Local energies of the spin-(½, 1) Ising chain with a field along x

Each cell n ∈ ℤ has spins aₙ and bₙ of lengths ½ and 1 (ħ = 1), and

H = Σₙ [−aᶻₙbᶻₙ − bᶻₙaᶻₙ₊₁ − 0.75 (aˣₙ + bˣₙ)].

Bound the ground-state energy per cell, e, by Barta's inequality with Jastrow functions.

Bounds are rounded outwards (lower ones down, upper ones and ⟨H⟩ up), but a fraction's decimal after ≈ is rounded to the nearest. Gaps come from the printed bounds.

No off-diagonal element in the z basis is positive. The ground state is then nonnegative, so for any ψ > 0, e is an average of the local energy Hψ/ψ per cell over configurations, and at least its minimum. For spins of length s and z component m, put ψ = φ Π √binomial(2s, s + m). A step from m to m ± 1 then contributes s ∓ m in place of a square root. A pattern lists the sites in the order a₁, b₁, a₂, … and repeats. In patterns, +, 0 and − are m = 1, 0 and −1.

For φ = 1 the local energy is −2.125 on ↑+, −1.125 on ↑0, −0.125 on ↑− and −1.625 on ↑+↑0, and a search of all patterns finds nothing lower than −2.125.

For φ = Πₙ u^((bᶻₙ)²), lowering aᶻₙ multiplies φ by 1; lowering bᶻₙ, by u^(−2bᶻₙ + 1) (with the values before the move).

pattern | local energy | at u = 9/5
↑+ | −1.375 − 0.75u⁻¹ | −1.7917
↑0 | −0.375 − 0.75u | −1.7250
↑− | 0.625 − 0.75u⁻¹ | 0.2083
↑+↑0 | −0.875 − 0.375(u⁻¹ + u) | −1.7583

Each piece of the local energy depends on at most two consecutive spins, so a configuration is a path through overlapping words, and the lowest is a cycle. The table shows a few, including the lowest from a search of them all, the pattern ↑+, so e ≥ −43/24 ≈ −1.7917.

For φ = Πₙ u^(2 (aᶻₙbᶻₙ + bᶻₙaᶻₙ₊₁)) v^((bᶻₙ)²), lowering aᶻₙ multiplies φ by u^(−2bᶻₙ₋₁ − 2bᶻₙ); lowering bᶻₙ, by u^(−2aᶻₙ − 2aᶻₙ₊₁) v^(−2bᶻₙ + 1).

pattern | local energy | at u = 4/3, v = 6/5
↑+ | −1 − 0.375u⁻⁴ − 0.75u⁻²v⁻¹ | −1.4702
↑0 | −0.375 − 0.375(u⁻²v + u²v) | −1.4281
↑− | 1 − 0.75u²v⁻¹ − 0.375u⁴ | −1.2963
↑+↑0 | −0.5 − 0.375(u⁻²v⁻¹ + u⁻²) − 0.1875(u⁻²v + u²v) | −1.4133

With words of three spins, the search finds no cycle below the pattern ↑+, so e ≥ −3011/2048 ≈ −1.4702.

For φ = Πₙ u^(2 (aᶻₙbᶻₙ + bᶻₙaᶻₙ₊₁)) v^(2 aᶻₙaᶻₙ₊₁) w^((bᶻₙ)²) t^(bᶻₙbᶻₙ₊₁), lowering aᶻₙ multiplies φ by u^(−2bᶻₙ₋₁ − 2bᶻₙ) v^(−2aᶻₙ₋₁ − 2aᶻₙ₊₁); lowering bᶻₙ, by u^(−2aᶻₙ − 2aᶻₙ₊₁) w^(−2bᶻₙ + 1) t^(−bᶻₙ₋₁ − bᶻₙ₊₁).

pattern | local energy | at u = 13/10, v = 13/11, w = 7/6, t = 11/10
↑+ | −1 − 0.375u⁻⁴v⁻² − 0.75u⁻²w⁻¹t⁻² | −1.4084
↑0 | −0.375(u⁻²w + v⁻² + u²w) | −1.2667
↑− | 1 − 0.75u²w⁻¹t⁻² − 0.375u⁴v⁻² | −0.6647
↑+↑0 | −0.5 − 0.375(u⁻²v⁻² + u⁻²w⁻¹) − 0.1875(u⁻²wt⁻² + u²wt²) | −1.4034
↑+↓+↑0 | −0.25u⁻² − 0.125(u⁻²wt⁻² + u²wt² + u⁴v²) − 0.5w⁻¹t⁻¹ | −1.4057

With words of five spins, the search finds no cycle below the pattern ↑+, so e ≥ −1.4084.

A matrix-product state of bond dimension 32 gives e ≤ −1.349. Each row below optimizes one factor for every product of z components of its type and of even degree. Distances count places in the order above. The factors printed above were simplified, so a row of the same type can do better. A gap is the distance to −1.349 as a fraction of |e| ≈ 1.349.

products | factors | e ≥ | gap | some lowest patterns | ⟨H⟩ in ψ | time
one site | 1 | −1.777 | 32% | ↑+, ↑0, ↓0 | −0.999 | 0.01 s
pairs, distance ≤ 1 | 3 | −1.448 | 7.3% | ↑+, ↑0, ↓+ | −1.312 | 0.01 s
pairs, distance ≤ 2 | 5 | −1.406 | 4.2% | ↑+, ↓0↓−, ↑+↓+↑0 | −1.324 | 0.02 s
pairs, distance ≤ 3 | 7 | −1.401 | 3.9% | ↑+, ↑−↓−, ↓0↓− | −1.324 | 0.03 s
pairs, distance ≤ 4 | 9 | −1.396 | 3.5% | ↑+, ↑−↓−, ↓0↓− | −1.326 | 0.1 s
pairs, distance ≤ 5 | 11 | −1.395 | 3.4% | ↑+, ↑−↓−, ↓0↓− | not computed | 0.3 s
degree ≤ 4, distance ≤ 2 | 9 | −1.383 | 2.5% | ↑+, ↓0, ↓− | −1.331 | 0.03 s
degree ≤ 4, distance ≤ 3 | 19 | −1.372 | 1.7% | ↑+, ↑−, ↓0 | −1.337 | 0.1 s

So local energies and that state give −1.372 ≤ e ≤ −1.349. The lower bound comes from the optimized factors of the row “degree ≤ 4, distance ≤ 3”, by a separate certificate that is not printed. For comparison, locally translation-invariant density matrices on five spins give e ≥ −1.362 (0.1 s), a gap of 0.013, which is 1.8 times narrower than the 0.023 of local energies. Altogether, with those density matrices, −1.362 ≤ e ≤ −1.349.